Spin-3/2 Ising model on the simple cubic lattice, with J₁, J₂, J₃, h and D

The infinite simple cubic lattice consists of the integer points (x, y, z), with metric R² = x² + y² + z². Each site has a doubled spin S = ±1 or ±3, and H = Σ J SᵢSⱼ + Σ D Sᵢ² − Σ h Sᵢ, counting each pair once, with couplings labelled by symmetry class.

class | R² | example | pairs per site
1 | 1 | (0,0,0) to (1,0,0) | 3
2 | 2 | (0,0,0) to (1,1,0) | 6
3 | 3 | (0,0,0) to (1,1,1) | 4

Bound the ground-state energy per site, E₀, for (J₁, J₂, J₃, h, D) = (12, 13, −3, 637, 40), (10, 9, 9, 495, 48), (8, 2, 1, 37, 18), (20, 12, 9, 397, −2), (4, 1, 1, 51, 4), (6, 1, 1, 75, 11) and (6, 2, 2, 47, 17).

With spatial averages M = ⟨S⟩, Q = ⟨S²⟩ and C = ⟨SᵢSⱼ⟩, the energy per site is E = 3J₁C₁ + 6J₂C₂ + 4J₃C₃ − hM + DQ. An inequality that holds in every state of a small cluster can be averaged over all the cluster's symmetry images. That makes it a linear constraint on these moments in any configuration, periodic or not. Below, a, b, c, … are the values on a cluster's sites, in order, and brackets give the classes of their pairs. Each step adds a constraint that the last optimum violates, and minimizes E again. The steps were picked from a wider search, with the final certificate known.

For (12, 13, −3, 637, 40), E = −637M + 40Q + 36C₁ + 78C₂ − 12C₃. Term by term, E ≥ −3005 at the moments (M, Q, C₁, C₂, C₃) = (3, 1, −9, −9, 9).
On the site a (0,0,0), ⟨(a−2)²⟩ = 4 − 4M + Q ≥ 1, as the sum is odd, so L₁ = 3 − 4M + Q ≥ 0. It was −8 at the last optimum; now linear programming gives E ≥ −2685 at (3, 9, −9, −9, 9).
On (0,0,0), (1,1,0) [in class 2], −3a − 3b + ab ≥ −9 in all 4² states, so L₂ = 9 − 6M + C₂ ≥ 0. It was −18; now E ≥ −1281 at (3, 9, −9, 9, 9).
On (0,0,0), (1,0,0) [in class 1], −3a − 3b + ab ≥ −9 in all 4² states, so L₃ = 9 − 6M + C₁ ≥ 0. It was −18; now E ≥ −1094 at (0, 1, −9, −9, 9).
On (0,0,0), (1,1,1) [in class 3], (b−a+1)² ≥ 1 gives L₄ = Q − C₃ ≥ 0. It was −8; now E ≥ −998 at (0, 1, −9, −9, 1).
On the regular tetrahedron a (0,0,0), b (1,1,0), c (1,0,1), d (0,1,1) [all pairs in class 2], ⟨(a+b+c+d−7)²⟩ = 49 − 56M + 4Q + 12C₂ ≥ 1, so L₅ = 12 − 14M + Q + 3C₂ ≥ 0. It was −14; now E ≥ −3009/4 at (9/4, 6, 9/2, 9/2, 6).
On the square a (0,0,0), b (1,0,0), c (0,1,0), d (1,1,0) [ab, ac, bd, cd in class 1; ad, bc in 2], ⟨(a+b+c+d−9)²⟩ = 81 − 72M + 4Q + 8C₁ + 4C₂ ≥ 1, so L₆ = 20 − 18M + Q + 2C₁ + C₂ ≥ 0. It was −1; now E ≥ −736 at (2, 7, 3, 3, 7).
The certificate is E + 736 = (53/2)L₂ + (7/2)L₃ + 12L₄ + (47/4)L₅ + (65/4)L₆, in which no term is negative. From above, a search of periodic cells suggests S = −1 at (0,0,0); otherwise S = +3, with periods (1,1,1), (1,−1,1), (−1,1,1) (4-site cell). Per cell SᵢSⱼ sums to 36 over 12, 72 over 24 and 112 over 16 pairs, which matches the optimum, so E₀ = −736.
Relative to the ordering energy (a uniformly random configuration’s energy minus this one’s), 200 + 736 = 936, the gap went 242%, 208%, 58%, 38%, 28%, 1.7%, 0, and dropping one constraint reopens it to 5.7% (L₂), 0.37% (L₃), 3.7% (L₄), 16% (L₅) or 1.7% (L₆). For general couplings the multipliers are (h − 18J₁ − 24J₂ − 8J₃ − 2D)/2 on L₂, (24J₁ + 36J₂ − 16J₃ − h − 4D)/2 on L₃, −4J₃ on L₄, (18J₁ + 36J₂ − h)/4 on L₅ and (16J₃ + h + 4D − 18J₁ − 36J₂)/4 on L₆. Varying J₃ alone, the proof holds for −113/16 ≤ J₃ ≤ −41/16. Below −113/16 the structure is beaten by S = −3 at (0,0,0); otherwise S = +3, with periods (1,1,1), (1,−1,1), (−1,1,1) (4-site cell), with moments (3/2, 9, 0, 0, 9).

For (10, 9, 9, 495, 48), E = −495M + 48Q + 30C₁ + 54C₂ + 36C₃. With L₁ to L₆, E ≥ −803 at (1, 1, −5/3, 1/3, −9).
On the sites of L₂, (a+b−3)² ≥ 1 gives L₇ = 4 − 6M + Q + C₂ ≥ 0. It was −2/3; now E ≥ −1569/2 at (3/2, 3, 1, 2, −9).
On the sites of L₄, (a+b−3)² ≥ 1 gives L₈ = 4 − 6M + Q + C₃ ≥ 0. It was −11; now E ≥ −660 at (0, 5, −9, −17/3, −9).
On the sites of L₃, (a+b−1)² ≥ 1 gives L₉ = −2M + Q + C₁ ≥ 0. It was −4; now E ≥ −3066/5 at (2/5, 37/5, −33/5, −23/5, −9).
On the sites of L₄, (a+b−1)² ≥ 1 gives L₁₀ = −2M + Q + C₃ ≥ 0. It was −12/5; now E ≥ −540 at (0, 9, −9, −7, −9).
On the sites of L₅, ⟨(a+b+c+d−5)²⟩ = 25 − 40M + 4Q + 12C₂ ≥ 1, so L₁₁ = 6 − 10M + Q + 3C₂ ≥ 0. It was −6; now E ≥ −495 at (1, 9, −3, −5/3, −7).
On a (0,0,0), b (1,0,0), c (0,1,0), d (1,1,0), e (0,0,1), f (1,1,1) [ab, ac, ae, bd, cd, df in 1; ad, bc, be, bf, ce, cf, ef in 2; af, de in 3], ⟨(a+b+c+d+e+f−9)²⟩ = 81 − 108M + 6Q + 12C₁ + 14C₂ + 4C₃ ≥ 1, so L₁₂ = 40 − 54M + 3Q + 6C₁ + 7C₂ + 2C₃ ≥ 0. It was −92/3; now E ≥ −697/2 at (3/2, 3, 7/3, 2, 2).
The certificate is E + 697/2 = (2/3)L₁ + (3/4)L₅ + 26L₈ + (67/12)L₁₁ + 5L₁₂. Take S = +3 at (0,0,0); otherwise S = +1, with periods (1,0,0), (0,2,0), (0,0,2) (4-site cell). Per cell SᵢSⱼ sums to 28 over 12, 48 over 24 and 32 over 16 pairs, which matches the optimum, so E₀ = −697/2.
Relative to the ordering energy, 240 + 697/2 = 1177/2, the gap went 77%, 74%, 53%, 45%, 33%, 25%, 0, and dropping one constraint reopens it to 0.25% (L₅), 21% (L₈), 1.8% (L₁₁) or 25% (L₁₂). Dropping just L₁ costs nothing. As M = 3/2 − (1/4)L₅ + (1/4)L₁₁, any configuration within ε of E₀ has 3/2 − (1/3)ε ≤ M ≤ 3/2 + (3/67)ε.

For (8, 2, 1, 37, 18), E = −37M + 18Q + 24C₁ + 12C₂ + 4C₃. With L₁ to L₁₂, E ≥ −393/2 at (−3/2, 6, −9, −9, −9).
On the sites of L₆, ⟨(a+b+c+d−1)²⟩ = 1 − 8M + 4Q + 8C₁ + 4C₂ ≥ 1, so L₁₃ = −2M + Q + 2C₁ + C₂ ≥ 0. It was −18; now E ≥ −9/8 at (5/8, 1, 1/4, −1/4, 1/4).
On a (0,0,0), b (1,0,0), c (0,1,0), d (1,1,0), e (0,0,1), f (1,0,1), g (0,1,1) [ab, ac, ae, bd, bf, cd, cg, ef, eg in 1; ad, af, ag, bc, be, ce, df, dg, fg in 2; bg, cf, de in 3], ⟨(a+b+c+d+e+f+g−2)²⟩ = 4 − 28M + 7Q + 18C₁ + 18C₂ + 6C₃ ≥ 1, so L₁₄ = 3 − 28M + 7Q + 18C₁ + 18C₂ + 6C₃ ≥ 0. It was −6; now E ≥ 3/4 at (1/4, 1, −1/2, 1/2, −1/2).
The certificate is E − 3/4 = (45/8)L₉ + (17/8)L₁₀ + (51/8)L₁₃ + (5/16)L₁₄ + (27/16)(−1 + Q). Take S = −1 at (0,0,0), (1,1,0), (1,0,1); otherwise S = +1, with periods (2,0,0), (0,2,0), (0,0,2) (8-site cell). Per cell SᵢSⱼ sums to −12 over 24, 24 over 48 and −16 over 32 pairs, which matches the optimum, so E₀ = 3/4.
Relative to the ordering energy, 90 − 3/4 = 357/4, the gap went 221%, 2.1%, 0, and dropping one constraint reopens it to 4.2% (L₉), 12% (L₁₀), 21% (L₁₃) or 2.1% (L₁₄). The simpler choice of S = −1 where 2x + 2y + z ≡ 0 mod 4; otherwise S = +1 (4-site cell) has moments (1/2, 1, 0, 1/3, 0), so the certificate's nonzero terms are L₁₃ = 1/3 and L₁₄ = 2, and it lies (51/8)·(1/3) + (5/16)·2 = 11/4 above the lower bound.

For (20, 12, 9, 397, −2), E = −397M − 2Q + 60C₁ + 72C₂ + 36C₃. With L₁ to L₁₄, E ≥ −20652/31 at (30/31, 9, 61/31, −55/31, −219/31).
On the sites of L₄, −3a − 3b + ab ≥ −9 in all 4² states, so L₁₅ = 9 − 6M + C₃ ≥ 0. It was −120/31; now E ≥ −18732/31 at (30/31, 9, 21/31, −55/31, −99/31).
On the rectangle a (0,0,0), b (1,1,0), c (0,0,1), d (1,1,1), add these lines, whose means follow the arrows:
  −3(a + b + c + d) → −12M
  ac + bd → 2C₁
  ab + cd → 2C₂
  ad + bc → 2C₃
Over 4⁴ states the least sum is −18, so L₁₆ = 9 − 6M + C₁ + C₂ + C₃ ≥ 0. It was −34/31; now E ≥ −17916/31 at (30/31, 9, 4/31, −55/31, −48/31).
On the regular tetrahedron a (0,0,0), b (1,1,0), c (1,0,1), d (0,1,1), add:
  −3(a + b + c + d) → −12M
  ab + ac + ad + bc + bd + cd → 6C₂
Over 4⁴ states the least sum is −18, so L₁₇ = 3 − 2M + C₂ ≥ 0. It was −22/31; now E ≥ −36627/64 at (63/64, 9, −5/8, −33/32, −23/16).
On the cube a (0,0,0), b (1,0,0), c (0,1,0), d (1,1,0), e (0,0,1), f (1,0,1), g (0,1,1), k (1,1,1) [ab, ac, ae, bd, bf, cd, cg, dk, ef, eg, fk, gk in 1; ad, af, ag, bc, be, bk, ce, ck, df, dg, ek, fg in 2; ak, bg, cf, de in 3], ⟨(a+b+c+d+e+f+g+k−7)²⟩ = 49 − 112M + 8Q + 24C₁ + 24C₂ + 8C₃ ≥ 1, so L₁₈ = 6 − 14M + Q + 3C₁ + 3C₂ + C₃ ≥ 0. It was −83/16; now E ≥ −1983/4 at (3/4, 9, 3/2, −3/2, −9/2).
The certificate is E + 1983/4 = (61/4)L₁₅ + (9/8)L₁₆ + 12L₁₇ + (157/8)L₁₈ + (173/8)(9 − Q). Take S = −3 at (0,0,0), (0,1,0), (0,0,1); otherwise S = +3, with periods (2,0,0), (0,2,0), (0,0,2) (8-site cell). Per cell SᵢSⱼ sums to 36 over 24, −72 over 48 and −144 over 32 pairs, which matches the optimum, so E₀ = −1983/4.
Relative to the ordering energy, −10 + 1983/4 = 1943/4, the gap went 35%, 22%, 17%, 16%, 0, and dropping one constraint reopens it to 8.4% (L₁₅), 0.20% (L₁₆), 2.5% (L₁₇) or 16% (L₁₈). The simpler choice of S = −3 where 2x + 2y + z ≡ 0 mod 4; otherwise S = +3 (4-site cell) has moments (3/2, 9, 0, 3, 0), so the certificate's nonzero terms are L₁₆ = 3, L₁₇ = 3 and L₁₈ = 3, and it lies (9/8)·3 + 12·3 + (157/8)·3 = 393/4 above the lower bound.

For (4, 1, 1, 51, 4), E = −51M + 4Q + 12C₁ + 6C₂ + 4C₃. With L₁ to L₁₈, E ≥ −115/2 at (1/2, 7, −6, 6, −6).
On the sites of L₁₈, ⟨(a+b+c+d+e+f+g+k−3)²⟩ = 9 − 48M + 8Q + 24C₁ + 24C₂ + 8C₃ ≥ 1, so L₁₉ = 1 − 6M + Q + 3C₁ + 3C₂ + C₃ ≥ 0. It was −1; now E ≥ −223/4 at (1/4, 8, −15/2, 15/2, −15/2).
The certificate is E + 223/4 = (45/8)L₃ + (15/8)L₁₀ + (3/8)L₁₃ + (3/8)L₁₆ + (7/4)L₁₉. Take S = −1 at (0,0,0); S = −3 at (1,1,0), (1,0,1), (0,1,1); otherwise S = +3, with periods (2,0,0), (0,2,0), (0,0,2) (8-site cell). Per cell SᵢSⱼ sums to −180 over 24, 360 over 48 and −240 over 32 pairs, which matches the optimum, so E₀ = −223/4.
Relative to the ordering energy, 20 + 223/4 = 303/4, the gap went 2.3%, 0, and dropping one constraint reopens it to 13% (L₃) or 2.3% (L₁₉). Dropping just L₁₀, L₁₃ or L₁₆ costs nothing. As M = 1/4 − (3/8)L₃ − (1/8)L₁₀ + (3/8)L₁₃ + (3/8)L₁₆ − (1/4)L₁₉, any configuration within ε of E₀ has 1/4 − (1/7)ε ≤ M ≤ 1/4 + ε.

For (6, 1, 1, 75, 11), E = −75M + 11Q + 18C₁ + 6C₂ + 4C₃. With L₁ to L₁₉, E ≥ −451/8 at (5/8, 13/2, −21/4, 23/4, −21/4).
On the sites of L₁₈, ⟨(a+b+c+d+e+f+g+k−5)²⟩ = 25 − 80M + 8Q + 24C₁ + 24C₂ + 8C₃ ≥ 1, so L₂₀ = 3 − 10M + Q + 3C₁ + 3C₂ + C₃ ≥ 0. It was −1/2; now E ≥ −225/4 at (3/4, 6, −9/2, 11/2, −9/2).
The certificate is E + 225/4 = 3L₃ + 9L₉ + 2L₁₅ + (7/4)L₁₈ + (1/4)L₂₀. Take S = −3 at (0,0,0); S = −1 at (1,1,0), (1,0,1), (0,1,1); otherwise S = +3, with periods (2,0,0), (0,2,0), (0,0,2) (8-site cell). Per cell SᵢSⱼ sums to −108 over 24, 264 over 48 and −144 over 32 pairs, which matches the optimum, so E₀ = −225/4.
Relative to the ordering energy, 55 + 225/4 = 445/4, the gap went 0.11%, 0, and dropping one constraint reopens it to 14% (L₃), 14% (L₉), 1.6% (L₁₈) or 0.11% (L₂₀). Dropping just L₁₅ costs nothing. For general couplings the multipliers are 3J₁ − 4J₂ − D on L₃, D − 2J₂ on L₉, 4J₃ − 2J₂ on L₁₅, (20J₂ + h + 4D − 18J₁ − 24J₃)/4 on L₁₈ and (18J₁ − 12J₂ + 24J₃ − h − 4D)/4 on L₂₀. Varying h alone, the proof holds for 68 ≤ h ≤ 76. Below 68 the structure is beaten by S = −3 at (0,0,0); S = −1 at (0,1,1); otherwise S = +3, with periods (1,0,1), (1,0,−1), (0,2,0) (4-site cell), with moments (1/2, 7, −6, 19/3, −6). Above 76 it is beaten by S = +3 where x + y + z ≡ 0 mod 2; otherwise S = −1 (2-site cell), with moments (1, 5, −3, 5, −3).

For (6, 2, 2, 47, 17), E = −47M + 17Q + 18C₁ + 12C₂ + 8C₃. With L₁ to L₂₀, E ≥ −5/2 at (1/2, 1, 0, 1/3, 0).
The certificate is E + 5/2 = 6L₉ + 4L₁₀ + (13/4)L₁₉ + (3/4)L₂₀ + 3(−1 + Q). Take S = −1 where 2x + 2y + z ≡ 0 mod 4; otherwise S = +1 (4-site cell). Per cell SᵢSⱼ sums to 0 over 12, 8 over 24 and 0 over 16 pairs, which matches the optimum, so E₀ = −5/2.
Relative to the ordering energy, 85 + 5/2 = 175/2, dropping one constraint reopens the gap to 3.1% (L₉), 21% (L₁₀), 0.93% (L₁₉) or 0.43% (L₂₀). For general couplings the multipliers are 3J₁ − 6J₂ on L₉, 4J₃ − 2J₂ on L₁₀, (6J₁ + 4J₂ + 8J₃ − h)/4 on L₁₉, (4J₂ + h − 6J₁ − 8J₃)/4 on L₂₀ and 6J₂ + D − 3J₁ − 4J₃ on (−1 + Q). Varying h alone, the proof holds for 44 ≤ h ≤ 60. Below 44 the structure is beaten by S = −1 at (0,0,0), (1,1,0), (1,0,1); otherwise S = +1, with periods (2,0,0), (0,2,0), (0,0,2) (8-site cell), with moments (1/4, 1, −1/2, 1/2, −1/2). Above 60 it is beaten by S = −1 at (0,0,0); otherwise S = +1, with periods (2,0,0), (0,2,0), (0,0,2) (8-site cell), with moments (3/4, 1, 1/2, 1/2, 1/2).

The searches whose results were kept took 0.7 s.